Periodic minorants for the fluxonium potential 0.5φ² + 2 cos φ + 0.2 cos 2φ

A Josephson junction shunted by an inductor, at half a flux quantum, has H = 4n² + V in units of its charging energy, with V = 0.5φ² + 2 cos φ + 0.2 cos 2φ. Here n = −i d/dφ, and φ runs over the whole line. Bound the two lowest levels, E₀ and E₁.

Bounds, including those on π² and E₁ − E₀, are rounded outwards (lower ones down, upper ones up). Gaps come from the printed numbers.

Replacing the cosines by −2.2 leaves an oscillator of frequency √8, so E₀ ≥ −0.79 and E₁ ≥ 2.04. To do better, take a whole number M, put z = cos(φ/M), and keep the first J of the positive terms in φ² = M²[2(1 − z) + (1/3)(1 − z)² + (4/45)(1 − z)³ + …], for |φ| ≤ πM. Neumann cuts at ±πM only lower the levels, so in each parity the lesser of the inner level and the least V outside is a lower bound. With M = 2, V > 17.4 outside, as π² > 9.8, and J = 1 gives V ≥ 1.6z⁴ + 2.4z² − 4z + 2.2 inside. The inner problem's lowest even and odd states ψ have the sign of a factor G, so μₜ = ∫zᵗGψ dφ are moments of a positive measure (Handy and Bessis). Write (H − E)Gh(z) = GR, with primes for d/dz. Then ∫GRψ dφ = 0 is their recursion.
For E₀, with G = 1 and μ₀ = 1:
  R = (z² − 1)h″ + zh′ + (1.6z⁴ + 2.4z² − 4z + 2.2 − E)h
  1.6μₜ₊₄ + 2.4μₜ₊₂ − 4μₜ₊₁ + [0.2(5t² + 11) − E]μₜ − t(t − 1)μₜ₋₂ = 0
  μ₄ = −1.375 + 0.625E + 2.5μ₁ − 1.5μ₂
  μ₅ = −2μ₁ + 0.625Eμ₁ + 2.5μ₂ − 1.5μ₃
  μ₆ = (53 − 15E − 60μ₁ − 26μ₂ + 10Eμ₂ + 40μ₃)/16
At E = 1.93,
  h = −z⁴ − 2.4z³ + 0.6z² + 7.3z + 5.7
  h′ = −4z³ − 7.2z² + 1.2z + 7.3
  h″ = −12z² − 14.4z + 1.2
  R = −1.6z⁸ − 3.84z⁷ − 1.44z⁶ + 9.92z⁵ + 3.89z⁴ − 7.128z³ − 0.958z² + 0.871z + 0.339
R is positive for −1 < z < 1, with minimum 0.040 at z ≈ 0.645. As h > 0 too, the local energy E + R/h exceeds E, and E₀ > 1.93 (Barta).
For E₁, with G = sin(φ/4) and μ₀ = 1:
  R = (z² − 1)h″ + (2z + 1)h′ + (1.6z⁴ + 2.4z² − 4z + 2.45 − E)h
  1.6μₜ₊₄ + 2.4μₜ₊₂ − 4μₜ₊₁ + [0.05(20t² + 20t + 49) − E]μₜ + tμₜ₋₁ − t(t − 1)μₜ₋₂ = 0
  μ₄ = (−49 + 20E + 80μ₁ − 48μ₂)/32
  μ₅ = (−20 − 89μ₁ + 20Eμ₁ + 80μ₂ − 48μ₃)/32
  μ₆ = (227 − 60E − 320μ₁ − 194μ₂ + 40Eμ₂ + 160μ₃)/64
At E = 3.05,
  h = −z⁴ − 2z³ + 3z² + 11.6z + 8.15
  h′ = −4z³ − 6z² + 6z + 11.6
  h″ = −12z² − 12z + 6
  R = −1.6z⁸ − 3.2z⁷ + 2.4z⁶ + 17.76z⁵ + 8.84z⁴ − 10.96z³ − 4.64z² + 1.64z + 0.71
R is positive for −1 < z < 1, with minimum 0.071 at z ≈ −0.392. Also h > 0, so E₁ > 3.05.

The table has the best bounds found for other M and J too, each with an exactly checked h. Diagonalization guides the choice of M, E and the highest moment, and the times leave out the lower orders run first. The gap is from E₀'s lower bound to its best upper bound, which is given below, relative to E₁ − E₀ ≈ 1.48.

M | J | highest moment in either parity | E₀ ≥ | E₁ ≥ | gap | seconds
2 | 1 | 12 | 1.95 | 3.13 | 0.13 | 0.2
2 | 2 | 12 | 2.101 | 3.49 | 0.029 | 0.2
3 | 1 | 16 | 2.066 | 3.41 | 0.053 | 0.3
3 | 3 | 20 | 2.1427 | 3.6183 | 0.0011 | 0.5
4 | 4 | 32 | 2.144335 | 3.62394 | 3.2×10⁻⁵ | 1
5 | 8 | 40 | 2.144382496 | 3.624127574 | 8.1×10⁻⁹ | 3

For M = 3 and J = 3 the potential is 6.4z⁶ − 9.6z⁴ + 7.6z³ + 6.3z² − 19.2z + 10.7. Moments up to z⁸, z¹², z¹⁶ and z²⁰ give E₀ ≥ 1.37, 2.127, 2.1421 and 2.1427.

From above, a Gaussian of variance v, and φ times it, have the energies
  1/v + 0.5v + 2 exp(−0.5v) + 0.2 exp(−2v)
  3/v + 1.5v + 2(1 − v) exp(−0.5v) + 0.2(1 − 4v) exp(−2v)

oscillator states of each parity | v | E₀ ≤ | E₁ ≤
1 | 2 | 2.240 | 3.74
4 | 1 | 2.144394 | 3.6241328
12 | 1 | 2.144382508 | 3.624127607
45 | 0.6 | 2.144382509 | 3.624127607

So the best bounds put the transition energy E₁ − E₀ in [1.479745066, 1.479745111].